Anticommuting sets for the Majorana–Hubbard model on a ring of eight sites

The γᵢ are Hermitian, with γᵢγⱼ + γⱼγᵢ = 2δᵢⱼ, and act on 16 states, of both fermion parities. A string is a Hermitian product such as iγ₁γ₂, and squares to 1. Enclose the lowest eigenvalue E₀ of
  (a) H = iγ₁γ₂ + iγ₁γ₈ + iγ₂γ₃ + iγ₃γ₄ + iγ₄γ₅ + iγ₅γ₆ + iγ₆γ₇ + iγ₇γ₈ + 2γ₁γ₂γ₃γ₈ + 2γ₁γ₂γ₇γ₈ + 2γ₃γ₄γ₅γ₆ + 2γ₅γ₆γ₇γ₈
  (b) H = −iγ₁γ₂ − iγ₁γ₈ − iγ₂γ₃ − iγ₃γ₄ − 2iγ₄γ₅ + 2iγ₅γ₆ + 2iγ₆γ₇ − 2iγ₇γ₈ + γ₃γ₄γ₅γ₆

Bounds are rounded outwards (lower ones down, upper ones up). Percentages come from the rounded numbers as printed.

(a) Giving each term its own lowest eigenvalue, E₀ ≥ −16. These terms anticommute:
  iγ₁γ₂ with iγ₁γ₈, iγ₂γ₃
  iγ₁γ₈ with iγ₇γ₈, γ₅γ₆γ₇γ₈
  iγ₂γ₃ with iγ₃γ₄, γ₁γ₂γ₇γ₈, γ₃γ₄γ₅γ₆
  iγ₃γ₄ with iγ₄γ₅, γ₁γ₂γ₃γ₈
  iγ₄γ₅ with iγ₅γ₆, γ₅γ₆γ₇γ₈
  iγ₅γ₆ with iγ₆γ₇
  iγ₆γ₇ with iγ₇γ₈, γ₁γ₂γ₇γ₈, γ₃γ₄γ₅γ₆
  iγ₇γ₈ with γ₁γ₂γ₃γ₈
  γ₁γ₂γ₃γ₈ with γ₁γ₂γ₇γ₈, γ₃γ₄γ₅γ₆, γ₅γ₆γ₇γ₈
A sum Σ aP of mutually anticommuting strings squares to Σ a², so it is at least −√(Σ a²). Splitting the terms into such groups,
  iγ₂γ₃ + iγ₃γ₄ ≥ −√(1 + 1) = −√2
  iγ₄γ₅ + iγ₅γ₆ ≥ −√(1 + 1) = −√2
  2γ₃γ₄γ₅γ₆ + iγ₆γ₇ ≥ −√(4 + 1) = −√5
  iγ₁γ₈ + 2γ₅γ₆γ₇γ₈ ≥ −√(1 + 4) = −√5
  2γ₁γ₂γ₃γ₈ + 2γ₁γ₂γ₇γ₈ ≥ −√(4 + 4) = −2√2
  iγ₁γ₂ + iγ₇γ₈ ≥ −2 (term by term)
and E₀ ≥ −2 − 4√2 − 2√5 ≥ −12.1290.

Putting a = ⟨P⟩ gives Σ⟨P⟩² ≤ 1 on any such set. These inequalities can be added with weights, even where the sets overlap. The weighted sets
  3 × {iγ₁γ₂, iγ₂γ₃}
  1 × {iγ₂γ₃, iγ₃γ₄}
  2 × {iγ₃γ₄, iγ₄γ₅}
  3 × {iγ₄γ₅, iγ₅γ₆}
  1 × {iγ₂γ₃, γ₃γ₄γ₅γ₆}
  5 × {iγ₆γ₇, γ₃γ₄γ₅γ₆}
  3 × {iγ₁γ₈, iγ₇γ₈}
  6 × {γ₁γ₂γ₃γ₈, γ₁γ₂γ₇γ₈}
  2 × {iγ₁γ₈, γ₅γ₆γ₇γ₈}
  4 × {γ₁γ₂γ₃γ₈, γ₅γ₆γ₇γ₈}
add up to 3⟨iγ₁γ₂⟩² + 5⟨iγ₁γ₈⟩² + 5⟨iγ₂γ₃⟩² + 3⟨iγ₃γ₄⟩² + 5⟨iγ₄γ₅⟩² + 3⟨iγ₅γ₆⟩² + 5⟨iγ₆γ₇⟩² + 3⟨iγ₇γ₈⟩² + 10⟨γ₁γ₂γ₃γ₈⟩² + 6⟨γ₁γ₂γ₇γ₈⟩² + 6⟨γ₃γ₄γ₅γ₆⟩² + 6⟨γ₅γ₆γ₇γ₈⟩² ≤ 30. By Cauchy–Schwarz, with each squared coupling divided by its coefficient in that sum,
  ⟨H⟩² ≤ 30·(1/3 + 1/5 + 1/5 + 1/3 + 1/5 + 1/3 + 1/5 + 1/3 + 4/10 + 4/6 + 4/6 + 4/6) = 136,
so E₀ ≥ −2√34 ≥ −11.6620.

For an upper bound, start from the state with iγ₁γ₂ = iγ₄γ₅ = iγ₃γ₆ = iγ₇γ₈ = −1. With c = cos θ and s = sin θ, U = exp(iθG/2) has U†PU = cP + i·sPG if P anticommutes with G. Apply U in turn for
  G = iγ₄γ₆, c₁ = 3/5, s₁ = −4/5
  G = γ₁γ₂γ₃γ₇, c₂ = 12/13, s₂ = −5/13
  G = iγ₃γ₅, c₃ = 12/13, s₃ = 5/13
  G = iγ₂γ₈, c₄ = 12/13, s₄ = 5/13
Only products of the fixed strings have nonzero means in the starting state, so ⟨iγ₁γ₂⟩ = −c₄ = −12/13, ⟨iγ₁γ₈⟩ = −s₄ = −5/13, ⟨iγ₂γ₃⟩ = s₂c₃s₄ = −300/2197, ⟨iγ₃γ₄⟩ = s₁c₂c₃ − c₁s₃ = −771/845, ⟨iγ₄γ₅⟩ = −c₁c₃ − s₁c₂s₃ = −228/845, ⟨iγ₅γ₆⟩ = s₁c₃ − c₁c₂s₃ = −804/845, ⟨iγ₆γ₇⟩ = c₁s₂ = −3/13, ⟨iγ₇γ₈⟩ = −c₂c₄ = −144/169, ⟨γ₁γ₂γ₃γ₈⟩ = s₂c₃ = −60/169, ⟨γ₁γ₂γ₇γ₈⟩ = ⟨γ₃γ₄γ₅γ₆⟩ = −c₂ = −12/13, ⟨γ₅γ₆γ₇γ₈⟩ = s₁c₂c₃c₄ − c₁s₃c₄ = −9252/10985. This gives ⟨H⟩ = −12/13 − 5/13 − 300/2197 − 771/845 − 228/845 − 804/845 − 3/13 − 144/169 + 2·(−60/169) + 2·(−12/13) + 2·(−12/13) + 2·(−9252/10985) ≤ −10.7476.

Hence −11.6620 ≤ E₀ ≤ −10.7476, a gap of 8.5% of the trial energy's depth below the spectrum's mean (at 0). Numerically (uncertified) E₀ ≈ −10.9002, so the lower bound has 83% of the slack. In the numerical ground state the sets have Σ⟨P⟩² ≈ 0.91, 0.84, 0.89, 0.96, 0.90, 0.90, 0.89, 0.93, 0.86, 0.85. Equality in the bound would need, among other things, ⟨γ₁γ₂γ₃γ₈⟩ ≈ −0.51, ⟨iγ₂γ₃⟩ ≈ −0.51 and ⟨iγ₆γ₇⟩ ≈ −0.51, where that state has −0.36, −0.30 and −0.30.

(b) Term by term, E₀ ≥ −13. These terms anticommute:
  iγ₁γ₂ with iγ₁γ₈, iγ₂γ₃
  iγ₁γ₈ with iγ₇γ₈
  iγ₂γ₃ with iγ₃γ₄, γ₃γ₄γ₅γ₆
  iγ₃γ₄ with iγ₄γ₅
  iγ₄γ₅ with iγ₅γ₆
  iγ₅γ₆ with iγ₆γ₇
  iγ₆γ₇ with iγ₇γ₈, γ₃γ₄γ₅γ₆
Grouping the terms,
  −iγ₁γ₂ − iγ₁γ₈ ≥ −√(1 + 1) = −√2
  −iγ₂γ₃ − iγ₃γ₄ ≥ −√(1 + 1) = −√2
  −2iγ₄γ₅ + 2iγ₅γ₆ ≥ −√(4 + 4) = −2√2
  2iγ₆γ₇ − 2iγ₇γ₈ ≥ −√(4 + 4) = −2√2
  γ₃γ₄γ₅γ₆ ≥ −1
and E₀ ≥ −1 − 6√2 ≥ −9.4853.

The weighted sets
  4 × {iγ₁γ₂, iγ₂γ₃}
  1 × {iγ₂γ₃, iγ₃γ₄}
  3 × {iγ₃γ₄, iγ₄γ₅}
  6 × {iγ₄γ₅, iγ₅γ₆}
  2 × {iγ₅γ₆, iγ₆γ₇}
  4 × {iγ₆γ₇, γ₃γ₄γ₅γ₆}
  3 × {iγ₆γ₇, iγ₇γ₈}
  5 × {iγ₁γ₈, iγ₇γ₈}
add up to 4⟨iγ₁γ₂⟩² + 5⟨iγ₁γ₈⟩² + 5⟨iγ₂γ₃⟩² + 4⟨iγ₃γ₄⟩² + 9⟨iγ₄γ₅⟩² + 8⟨iγ₅γ₆⟩² + 9⟨iγ₆γ₇⟩² + 8⟨iγ₇γ₈⟩² + 4⟨γ₃γ₄γ₅γ₆⟩² ≤ 28. By Cauchy–Schwarz,
  ⟨H⟩² ≤ 28·(1/4 + 1/5 + 1/5 + 1/4 + 4/9 + 4/8 + 4/9 + 4/8 + 1/4) = 3829/45,
so E₀ ≥ −9.2244.

For an upper bound, start from the state with iγ₂γ₃ = iγ₄γ₅ = iγ₁γ₈ = 1, iγ₆γ₇ = −1. Apply U in turn for
  G = iγ₁γ₇, c₁ = 4/5, s₁ = 3/5
  G = iγ₄γ₆, c₂ = 15/17, s₂ = 8/17
  G = iγ₁γ₃, c₃ = 12/13, s₃ = 5/13
  G = iγ₃γ₅, c₄ = 24/25, s₄ = 7/25
Then ⟨iγ₁γ₂⟩ = s₃ = 5/13, ⟨iγ₁γ₈⟩ = c₁c₃ = 48/65, ⟨iγ₂γ₃⟩ = c₃c₄ = 288/325, ⟨iγ₃γ₄⟩ = s₁s₂s₃c₄ + c₂s₄ = 1941/5525, ⟨iγ₄γ₅⟩ = c₂c₄ − s₁s₂s₃s₄ = 4512/5525, ⟨iγ₅γ₆⟩ = −s₂c₄ − s₁c₂s₃s₄ = −2811/5525, ⟨iγ₆γ₇⟩ = −c₁c₂ = −12/17, ⟨iγ₇γ₈⟩ = s₁ = 3/5, ⟨γ₃γ₄γ₅γ₆⟩ = s₁s₃ = 3/13. This gives ⟨H⟩ = −5/13 − 48/65 − 288/325 − 1941/5525 − 2·(4512/5525) + 2·(−2811/5525) + 2·(−12/17) − 2·(3/5) + 3/13 ≤ −7.3923.

Hence −9.2244 ≤ E₀ ≤ −7.3923, a gap of 25% of the trial energy's depth below the spectrum's mean (at 0). Numerically E₀ ≈ −7.4368, so the lower bound has 98% of the slack. In the ground state the sets have Σ⟨P⟩² ≈ 0.95, 0.91, 0.77, 0.90, 0.82, 0.61, 0.90, 0.87. Equality in the bound would need, among other things, ⟨γ₃γ₄γ₅γ₆⟩ ≈ −0.76, ⟨iγ₅γ₆⟩ ≈ −0.76 and ⟨iγ₃γ₄⟩ ≈ 0.76, where that state has 0.25, −0.52 and 0.37.